The second S° level of three bosons on a centre of charge 14, from its neighbours in Z

Three identical spinless bosons of unit mass and charge −1 move around a fixed charge Z = 14. In the continuum and in atomic units, H = Σᵢ(pᵢ²/2 − 14/rᵢ) + Σᵢ<ⱼ 1/rᵢⱼ. The sector S° has L = 0 and odd parity, with multiplets at E₁ ≤ E₂ ≤ …. Separate calculations give lower bounds on Y = E₁ + E₂ for two other values of the attracting charge Z, and for each two orthonormal trial states whose sums have kinetic energy at most T, ⟨Σ1/rᵢ⟩ at least A and repulsion at most B:
Z | Y ≥ | T | A | B
10 | −38.81713 | 38.81703 | 8.10069 | 3.37292
18 | −130.73515 | 130.73480 | 14.87868 | 6.34670
For Z = 14 it's also known that −39.18249 ≤ E₁ ≤ −39.17742.
What do these prove about E₂ at Z = 14, with no new integrals?

Bounds are rounded outwards (lower ones down, upper ones up), with square roots rounded up and Y/Z² down. Gaps come from the printed bounds.

E₂ isn't a minimum over states, but by Ky Fan's principle Y is a minimum over orthonormal pairs (in one component of each multiplet), so each row gives an upper bound T − 14A + B. Shrinking all lengths by s makes that s²T − s(14A − B), whose least value is −(14A − B)²/(4T).
From Z = 10: 14A − B = 110.03674, so Y ≤ −71.21971 as it stands, and Y ≤ −77.98177 at s ≈ 1.4174.
From Z = 18: 14A − B = 201.95482, so Y ≤ −71.22002 as it stands, and Y ≤ −77.99329 at s ≈ 0.7724.

Without repulsion the sector begins with 2p3p4p and 2p3d4d at −41.51389, so Y ≥ −(61/144)Z² ≥ −83.02778. Gaps below are measured from −77.99329, relative to the 5.03449 between these two.

1. In lengths 1/Z, H/Z² has a unit attracting charge and a positive repulsion of strength 1/Z. So Y/Z² can only rise as Z falls, and Y ≥ (7/9)² × (−130.73515) ≥ −79.08670, a gap of 22%.
2. A minimum of linear functions of Z is concave, and lies above its chords. As 14 = (1/2)·10 + (1/2)·18, Y ≥ (1/2)(−38.81713) + (1/2)(−130.73515) ≥ −84.77614, a gap of 135%. Even −(61/144)Z² alone would lose (61/144) × 4 × 4 = 6.78 to this chord, against the 6.78 lost here.
3. Likewise Y/Z² is concave in 1/Z. As 1/14 = (5/14)/10 + (9/14)/18, Y ≥ 196[(5/14)(−0.38817130) + (9/14)(−0.40350355)] ≥ −78.01344, a gap of 0.40%.
4. By the dilation above, √(−Y) is a maximum of the linear functions (ZA − B)/(2√T), so it's convex in Z. Then √(−Y) ≤ (1/2) × 6.2303395 + (1/2) × 11.4339473, and Y ≥ −78.00676, a gap of 0.27%.
5. Its slope never exceeds the limit √(61/144), so Z = 10 alone gives √(−Y) ≤ 6.2303395 + 4 × 0.6508542, and Y ≥ −78.03526, a gap of 0.83%.

Thus −78.00676 ≤ Y ≤ −77.99329, by step 4. Subtracting the opposite bounds on E₁ gives −38.82934 ≤ E₂ ≤ −38.81080, and E₂ − E₁ ≥ 0.34808. Uncertified, an interpolation of separate variational energies at Z = 4, 6, 10 and 18 gives Y ≈ −77.99799, and step 4 with those energies as inputs gives −78.00656. So of the gap of 0.01347, about 0.00470 is in the borrowed trial states, 0.00857 in the chord and 0.00020 in the given lower bounds.